Density-matrix conditions for a seven-site cluster with 14 bonds in the Hubbard model

The seven sites have one orbital each, and the 14 bonds are 1–2–3–4–5–6, 1–4, 1–5, 1–6, 1–7, 2–5, 3–5, 3–6, 3–7 and 5–7. The Hamiltonian is H = −Σ tᵢⱼhᵢⱼ + U Σ nᵢ↑nᵢ↓, where hᵢⱼ = Σσ (c†ᵢσ cⱼσ + h.c.) hops along a bond. The hopping tᵢⱼ is 1.5 on 1–2, 1–4, 1–6, 1–7, 2–3, 3–4, 3–6 and 3–7, and 1 on the other bonds, with U = 8.

We bound E₀, the lowest energy of this finite lattice model with nine electrons and any spin, by minimizing ⟨H⟩ under conditions that every two-electron density matrix obeys. The dual solutions are verified in interval arithmetic.

Bounds are rounded outwards (lower ones down, upper ones up). Gaps, gains and their percentages come from the printed numbers.

The one-electron levels are −5.338, 0 (four times), 1.048 and 4.290, so nine free electrons leave an open shell, with seven in the four orbitals at 0. The best determinant found gives E₀ ≤ 9.033 and a Lanczos vector of spin 1/2 over 735 determinants gives E₀ ≤ 8.231, a correlation energy of 0.802.

Averaged over spin rotations and the 48 permutations of the sites that preserve H, the one- and two-electron density matrices have 82 distinct entries, which fix ⟨H⟩ and are tied by ⟨Σnᵢ⟩ = 9 and ⟨c†c(Σnᵢ − 9)⟩ = 0. Condition D asks for ⟨A†A⟩ ≥ 0 for every combination A of products cc, which gives blocks of 28 singlet and 21 triplet pairs. Alone, it lets all 36 electron pairs take the ground state of two electrons with the one-body terms divided by 8. That energy is at least −1.1351 for a singlet and −0.6673 for a triplet, so E₀ ≥ 36×(−1.1351) = −40.8636. This puts 7.97 electrons in one orbital.

Q does the same for c†c†, and G for c†c less a constant, with 49 charge and 49 spin operators. T1 and T2 ask for ⟨A†A + AA†⟩ ≥ 0 with A made of ccc or of c†cc, in which three-electron terms cancel; T2 has 343 spin-½ and 147 spin-3/2 operators. Symmetry splits the blocks further.

conditions | largest block | seconds | E₀ ≥ | gap/correlation energy
DQ | 10 | 0.04 | 7.073 | 144%
DG | 13 | 0.06 | 5.113 | 389%
DQG | 13 | 0.07 | 7.740 | 61%
DQG + T1 | 22 | 0.1 | 7.807 | 53%
DQG + T2 terms within a bond | 21 | 0.1 | 7.740 | 61%
DQG + T2 terms on any two sites | 33 | 0.2 | 7.741 | 61%
DQG + T1 + T2 | 69 | 0.6 | 7.997 | 29%
DQG at Sᶻ = ½, without the spin average | 25 | 0.2 | 7.831 | 50%

The optima found violate the missing conditions by these lowest eigenvalues, for A with a unit vector of coefficients over distinct products of spin orbitals.

optimum | Q (singlet, triplet) | G (charge, spin) | T1 (spin ½, 3/2) | T2 (spin ½, 3/2)
D | −3.2, −3.2 | −5.3, −28 | −3.3, −3.3 | −28, −28
DQ | imposed | −0.093, −0.17 | −0.080, −0.046 | −0.19, −0.23
DG | −0.37, −0.020 | imposed | −0.34, ≥ 0 | −0.37, −0.064
DQG | imposed | imposed | −0.033, ≥ 0 | −0.039, −0.043
DQG + T1 | imposed | imposed | imposed | −0.035, −0.044

A most violated T2 operator at the DQG optimum has 0%, 20% and 80% of its weight on one, two and three sites. Of the 0.257 that T1 and T2 gain together, T1 alone brings 26% and T2 within bonds 0%. Taking one block out of DQG lowers its unrounded bound by 2.574 for Q's singlets, 0.463 for G's spin block, 0.166 for G's charge block, 0.021 for D's singlets and 0.011 for Q's triplets, and by under 0.001 for D's triplets. Some of the uncertified optimal moments compare with the symmetry-averaged trial state's as follows.

moment | DQ | DQG | all five | trial state
⟨n₁⟩ | 1.388 | 1.402 | 1.407 | 1.471
⟨n₂⟩ | 1.266 | 1.257 | 1.255 | 1.227
⟨n₅⟩ | 1.161 | 1.167 | 1.166 | 1.151
⟨n₁↑n₁↓⟩ | 0.392 | 0.414 | 0.424 | 0.491
⟨n₂↑n₂↓⟩ | 0.269 | 0.265 | 0.266 | 0.242
⟨n₅↑n₅↓⟩ | 0.161 | 0.168 | 0.168 | 0.152
⟨h₁₂⟩ | 0.602 | 0.578 | 0.572 | 0.580
⟨h₁₅⟩ | 0.293 | 0.302 | 0.285 | 0.293
⟨h₂₅⟩ | 0.317 | 0.294 | 0.308 | 0.262
⟨S₁·S₂⟩ | −0.102 | −0.066 | −0.059 | −0.042
⟨S₁·S₅⟩ | −0.019 | −0.001 | 0.003 | 0.011
⟨S₂·S₅⟩ | −0.134 | −0.054 | −0.035 | −0.006
natural occupation 4 | 1.367 | 1.333 | 1.334 | 1.278
natural occupation 5 | 1.367 | 1.333 | 1.334 | 1.278
natural occupation 6 | 1.000 | 1.013 | 1.012 | 1.021

As the electron number N varies, the first three rungs give these lower bounds.

N | best determinant | trial spin | E₀ ≤ | DQ | DG | DQG | last gap/correlation energy
5 | −7.603 | 3/2 | −8.181 | −9.613 | −8.900 | −8.877 | 120%
6 | −6.585 | 1 | −7.195 | −8.594 | −7.926 | −7.881 | 112%
7 | −4.565 | 1/2 | −4.974 | −6.056 | −5.506 | −5.391 | 102%
8 | 2.057 | 2 | 1.463 | −0.116 | −0.879 | 0.462 | 169%
9 | 9.033 | 1/2 | 8.231 | 7.073 | 5.113 | 7.740 | 61%
10 | 16.630 | 1 | 15.830 | 14.864 | 12.358 | 15.464 | 46%
11 | 24.061 | 1/2 | 23.369 | 22.972 | 20.882 | 23.311 | 8.4%